Free energy of the Ising model with four-spin terms on the square lattice with two types of bond

The infinite square lattice has a site at each integer (x,y). Sites that differ by (1,0) share a bond of type 1, and those that differ by (0,1) share a bond of type 2. Each site has a spin + or −, and δᵢⱼ is 1 for equal spins and 0 otherwise. Likewise tᵢⱼₖₗ = 1 marks four spins whose product is +. The Boltzmann weight has a factor (1/5)^δᵢⱼ for each bond of type 1, 3^δᵢⱼ for each bond of type 2 and (3/4)^(tᵢⱼₖₗ) for each set of four sites that form a ring of bonds. Bound κ = lim Z^(1/N), where Z sums these weights on a rectangle of N sites with free boundaries. The free energy per site is −kT ln κ.

Bounds are rounded outwards (lower ones down, upper ones up). Gaps and percentages come from the printed numbers.

Let λₙ and μₙ be the growth factors of Z per row on an open strip and on a cylinder, with rows of n sites along y. Building Z column by column instead uses a matrix S that is symmetric, because the weights are mirror symmetric. Rayleigh's principle for S, with half of a strip as trial vector, gives κ^(n−m) ≥ λₙ/λₘ for odd m < n, and tr Sⁿ gives κⁿ ≤ μₙ for even n (Calkin–Wilf).

Each growth factor is the top eigenvalue of a transfer matrix T. Rows equivalent under spatial symmetry or exchanging + with − form one class. Entry (i, j) sums the weights of all rows of class j that can follow one of class i.

Strip of 1, on + alone: λ₁ = 6/5.
Strip of 2, on ++, +−: 50T = [117 20; 60 39], so λ₂ = (78 + √2721)/50 ≈ 2.6033.
Cylinder of 2, joined both ways round, on ++, +−: 200T = [1053 80; 720 117], so μ₂ = (585 + 12√1921)/200 ≈ 5.5548.
Strip of 3, on +++, ++−, +−+: 1000T = [5103 1080 240; 1620 2421 180; 2160 1080 567] maps (2, 1, 1) to (11526, 5841, 5967), so 11526/2 ≤ 1000λ₃ ≤ 5967. Numerically, λ₃ ≈ 5.7790.
Cylinder of 3, on +++, ++−: 4000T = [45927 6480; 19440 9423] has the characteristic factor x² − 55350x + 306798921, so μ₃ ≈ 12.275.
Strip of 4, on ++++, +++−, ++−+, ++−−, +−+−, +−−+: 20000T = [228177 42120 18720 8100 1600 3600; 63180 86859 7500 28080 3120 7020; 84240 22500 28953 21060 2340 9360; 24300 56160 14040 76059 1200 4800; 43200 56160 14040 10800 8451 2700; 32400 42120 18720 14400 900 25353] maps (51, 23, 23, 16, 16, 14) to (13241947, 5989917, 5985099, 4157244, 4163616, 3651462), so 13241947/51 ≤ 20000λ₄ ≤ 3651462/14. Numerically, λ₄ ≈ 12.988.

Each eigenvalue lies between a Rayleigh quotient and the largest ratio (Tv)ᵢ/vᵢ of a positive vector (Collatz–Wielandt), and what follows uses those enclosures unrounded, or the exact values. The table skips some odd n, takes the best m, and gives the least gap so far in ln κ over the estimated entropy, Δ ≈ 0.092 per site.
n | m | κ ≥ | κ ≤ | gap/Δ | time
2 | 1 | 2.1693 | 2.3569 | 90% | <0.01 s
3 | 1 | 2.1944 | – | 78% | <0.01 s
4 | 3 | 2.2475 | 2.2939 | 22% | <0.01 s
5 | 3 | 2.2557 | – | 18% | <0.01 s
6 | 5 | 2.2736 | 2.2880 | 6.9% | <0.01 s
8 | 7 | 2.2826 | 2.2871 | 2.1% | <0.01 s
10 | 9 | 2.2855 | 2.2869 | 0.67% | 0.01 s
12 | 11 | 2.28644 | 2.28685 | 0.19% | 0.04 s
14 | 13 | 2.28671 | 2.28684 | 0.062% | 0.2 s
16 | 15 | 2.286795 | 2.286831 | 0.017% | 0.8 s

In ln κ, the row n = 4 lies 19% of Δ below the best lower bound and 3.4% above the best upper one, whereas the naive λ₄^(1/4) = 1.898 lies 203% below the lower. Strips and cylinders with rows along x give 2.2823 ≤ κ ≤ 2.2871 up to n = 10.

Altogether 0.827151 ≤ ln κ ≤ 0.827168. Averaging each interaction independently, like Pauling, gives κ ≈ 2 × 2 × 3/5 × 7/8 = 2.1000, whose logarithm lies 93% of Δ below the lower bound.